Quantum Max Cut on a graph with 10 vertices and 16 edges

On 10 qubits, hᵢⱼ = (1 − SWAPᵢⱼ)/2 projects on a singlet. Bound the top eigenvalue λ of Σ hᵢⱼ over the 16 edges 1–2, 1–5, 2–3, 2–8, 3–4, 3–5, 3–9, 4–5, 4–10, 5–6, 6–7, 6–10, 7–8, 8–9, 8–10, 9–10.

Bounds are rounded outwards (lower ones down, upper ones up). Percentages come from the printed bounds, and the share of λ that the matching achieves is rounded down.

Any state's score bounds λ from below. A maximum cut, {1,3,4,6,8} | {2,5,7,9,10}, misses 3–4, 9–10, and scores 14/2 as a product state. Singlets on the matching 1–5, 2–8, 3–9, 4–10, 6–7 leave 1/4 on the other edges, and score 5 + 11/4 = 7.75.

From above, a star of d edges has Σh ≤ (d+1)/2, so the positive parts of 2⟨h⟩ − 1 form a fractional matching. Its dual, yᵢ + yⱼ ≥ 1 with y = 1/2 on every vertex, gives λ ≤ (16 + 5)/2 = 10.5.

Squares of Hermitian operators are nonnegative, and expand by h² = h and {hᵢⱼ, hᵢₖ} = (hᵢⱼ + hᵢₖ − hⱼₖ)/2. Images are under (1 7)(2 6)(3 10)(4 9)(5 8).
  (3 − 2(h₁,₂ + h₁,₅))² = 9 − 6(h₁,₂ + h₁,₅) − 2h₂,₅, weight 16, 2 images
  (8 − 5h₁,₂ − 3h₂,₃ − 4h₂,₈)² = 64 − 37.5h₁,₂ − 25.5h₂,₃ − 32h₂,₈ − 7.5h₁,₃ − 10h₁,₈ − 6h₃,₈, weight 4, 2 images
  (8 − 3(h₂,₃ + h₃,₄) − 2h₃,₅ − 5h₃,₉)² = 64 − 24(h₂,₃ + h₃,₄) − 17h₃,₅ − 35h₃,₉ − 4.5h₂,₄ − 3(h₂,₅ + h₄,₅) − 7.5(h₂,₉ + h₄,₉) − 5h₅,₉, weight 6, 2 images
  (5 − 2(h₃,₄ + h₄,₅) − 3h₄,₁₀)² = 25 − 11(h₃,₄ + h₄,₅) − 15h₄,₁₀ − 2h₃,₅ − 3(h₃,₁₀ + h₅,₁₀), weight 2, 2 images
  (8 − 4(h₁,₅ + h₄,₅) − 2h₃,₅ − 3h₅,₆)² = 64 − 30(h₁,₅ + h₄,₅) − 17h₃,₅ − 24h₅,₆ − 4(h₁,₃ + h₃,₄) − 8h₁,₄ − 6(h₁,₆ + h₄,₆) − 3h₃,₆, weight 5, 2 images
  (3 − 2(h₃,₄ + h₃,₅ + h₄,₅))² = 9 − 6(h₃,₄ + h₃,₅ + h₄,₅), weight 10, 2 images
The weighted sum is ≥ 0, with constant 2×16×9 + 2×4×64 + 2×6×64 + 2×2×25 + 2×5×64 + 2×10×9 = 2488. Dropping non-edges, each coefficient of −h should reach 248:
  1–2, 6–7: 16×6 + 4×37.5 = 246, short by 2 each
  1–5, 7–8: 16×6 + 5×30 = 246, short by 2 each
  2–3, 6–10: 4×25.5 + 6×24 = 246, short by 2 each
  2–8, 5–6: 4×32 + 5×24 = 248
  3–4, 9–10: 6×24 + 2×11 + 5×4 + 10×6 = 246, short by 2 each
  3–5, 8–10: 6×17 + 2×2 + 5×17 + 10×6 = 251
  3–9, 4–10: 6×35 + 2×15 = 240, short by 8 each
  4–5, 8–9: 6×3 + 2×11 + 5×30 + 10×6 = 250
Since h ≤ 1, λ ≤ (2488 + 32)/248 < 10.1613.

Diagonalization certifies 9.33950 ≤ λ ≤ 9.33951. Measured from the lower end, the stars are 12% off and these squares 8.8%. At level k of a hierarchy, a semidefinite program finds the best sum of squares of degree-k polynomials in Paulis or swaps:
  Pauli level 1 (25 moments): λ ≤ 13.4062, 44% off
  swap level 1 (355 moments): λ ≤ 9.5073, 1.8% off
  Pauli level 2 (355 moments, 0.2 s): λ ≤ 9.3897, 0.54% off
  swap level 1 plus products of two edges (1408 moments, 2 s): λ ≤ 9.33951, <0.001% off

Uncertified ⟨h⟩ at swap level 1 (in brackets, the top eigenstate), for one edge of each symmetry class: 0.73 (0.73) on 1–2, 0.68 (0.65) on 1–5, 0.56 (0.53) on 2–3, 0.63 (0.63) on 2–8, 0.42 (0.36) on 3–4, 0.42 (0.41) on 3–5, 0.78 (0.82) on 3–9, 0.54 (0.53) on 4–5.

Total spin 5 scores 0. For each lower total spin S, the top eigenvalue, and its bound from swap level 1 with ⟨hS²⟩ = S(S+1)⟨h⟩ imposed:
  S = 4, irrep [9,1], dimension 10 − 1 = 9: x/2 ≈ 3.089, where x³ − 11x² + 34x − 26 = 0; bound 3.138
  S = 3, irrep [8,2], dimension 45 − 10 = 35: 5.786; bound 5.937
  S = 2, irrep [7,3], dimension 120 − 45 = 75: 7.585; bound 7.893
  S = 1, irrep [6,4], dimension 210 − 120 = 90: 8.818; bound 9.091
  S = 0, irrep [5,5], dimension 252 − 210 = 42: 9.340; bound 9.483
Only S = 0 has a bound reaching λ.

By the printed squares alone, the matching achieves 7.75/10.1613 ≥ 76.2% of λ.